Closed-form bounds for a C₂₀H₁₄ hydrocarbon with four hexagons in the Hubbard model

The molecule is C₂₀H₁₄, with the SMILES C=CC1=CC2=CC3=CC=CC4=CC=CC(=C43)C2=CC1=C. Its 20 carbons, numbered in that order, have one π orbital each, and the 23 bonds are 1–2–…–16, 17–18–19–20, 3–19, 5–17, 7–16, 11–16 and 15–17. The Hamiltonian is H = −t Σ hᵢⱼ + U Σ nᵢ↑nᵢ↓, where hᵢⱼ = Σσ (c†ᵢσ cⱼσ + h.c.) hops along a bond. Here t = 1 and U = 6, so energies are in units of t.

We bracket E₀, the lowest energy of this finite lattice model with 20 π electrons, from the bond graph and its spectrum. Working figures are rounded, while bounds come from interval arithmetic.

Bounds are rounded outwards (lower ones down, upper ones up), and working figures to the nearest. Gaps and percentages come from the printed bounds, and a percentage after “at least” is rounded down.

The graph is bipartite, with the 10 atoms 1, 3, 5, 7, 9, 11, 13, 15, 18 and 20 on one sublattice and 10 on the other, so by Lieb's theorem the ground state has spin 0. Its adjacency matrix A has no zero eigenvalues, and the eigenvalues are ±x, where y = x² solves y¹⁰ − 23y⁹ + 219y⁸ − … + 9 = 0. So x = 2.53893, 2.20103, 1.75942, 1.73205, 1.34556, 1.18715, 1 (twice), 0.60010 and 0.18377. Dropping the repulsion gives E₀ ≥ −2Σx ≥ −27.097.

Langer and Mattis's bound splits H − 30 by spin, into two copies of Tσ + 1.5Σsᵢ(nᵢσ − ½), where Tσ is one spin's hopping and sᵢ = 2nᵢ,−σ − 1 = ±1 is conserved. With s the diagonal matrix of those signs, each is at least −½tr√(A² + 2.25 − 1.5(As + sA)). Changing sign on one sublattice reverses only the last term, so by concavity it can be dropped:
E₀ ≥ 30 − tr√(A² + 2.25) ≈ 30 − 2(2.9489 + 2.6636 + 2.3120 + 2.2913 + 2.0151 + 1.9129 + 2×1.8028 + 1.6156 + 1.5112) = −11.7524, and the certified bound is E₀ ≥ −11.753.

Counting closed walks avoids the eigenvalues. From tr A² = 46, Jensen's inequality gives E₀ ≥ 30 − 20√(23/10 + 2.25) ≥ −12.662. The graph has 23 bonds, 34 two-bond paths, 50 three-bond paths, eight three-armed stars and four 6-cycles, so tr A⁴ = 2×23 + 4×34 = 182 and tr A⁶ = 2×23 + 12×34 + 6×50 + 12×8 + 12×4 = 898. The Gauss rule with these moments of y = x² has nodes at the roots of 127y² − 799y + 682, 1.01843 and 5.27291, with weights 13.97543 and 6.02457. It can only overestimate √(y + 2.25), whose fourth derivative is negative, so E₀ ≥ −11.791, which recovers 96% of the 0.909 that Jensen lost.

For upper bounds, let the two spins fill the negative levels of −A with opposite staggered potentials ±Δ. At Δ = 2.6, with ω = √(x² + Δ²), each eigenvalue ±x contributes −x²/ω to the hopping energy and Δ/ω to the total staggered moment.

x | eigenvalues | ω | x²/ω | Δ/ω
2.53893 | 2 | 3.63403 | 1.77383 | 0.71546
2.20103 | 2 | 3.40654 | 1.42213 | 0.76324
1.75942 | 2 | 3.13936 | 0.98605 | 0.82819
1.73205 | 2 | 3.12410 | 0.96028 | 0.83224
1.34556 | 2 | 2.92755 | 0.61845 | 0.88811
1.18715 | 2 | 2.85820 | 0.49308 | 0.90966
1.00000 | 4 | 2.78568 | 0.35898 | 0.93334
0.60010 | 2 | 2.66836 | 0.13496 | 0.97438
0.18377 | 2 | 2.60649 | 0.01296 | 0.99751

The hopping energy is −14.23940, and the moment per atom is m = 0.877547. Each atom's double occupancy is (1 − mᵢ²)/4, and uneven moments only lower the total, so this spin-density wave's repulsion is at most 30(1 − m²) ≈ 6.89734, and E₀ ≤ −7.342. A self-consistent unrestricted determinant reaches −7.370, with |n↑ − n↓| = 0.95 (20), 0.94 (1), 0.89 (2, 4, 6, 8, 9, 10, 12, 13, 14, 18), 0.85 (16) and 0.84 (3, 5, 7, 11, 15, 17, 19) on the atoms in brackets.

A product of singlets puts the six-electron ground state on the hexagons {3, 4, 5, 17, 18, 19} and {7, 8, 9, 10, 11, 16} (at most −2.6485 each) and the two-electron one on 1–2, 12–13 and 14–15 (3 − √13 = −0.6056 each), and leaves one electron on each of atoms 6 and 20. The other eight bonds average to zero, so E₀ ≤ −7.113.

With the unrestricted determinant, −11.753 ≤ E₀ ≤ −7.370, a gap of 59% of that state's binding energy from separate atoms. A matrix-product state of bond dimension 200 reaches −9.278, so at least 43% of that gap is on the upper side. The ground state is also a trial state at any other U′, with energy E₀ + (U′ − 6)D, where D = Σ⟨nᵢ↑nᵢ↓⟩. Langer and Mattis's bound is −18.126 at U′ = 2.5 and −6.323 at U′ = 13.5, so (−6.323 + 9.278)/7.5 ≤ D ≤ (−9.278 + 18.126)/3.5. The mean double occupancy D/20 therefore lies between 0.019 and 0.127.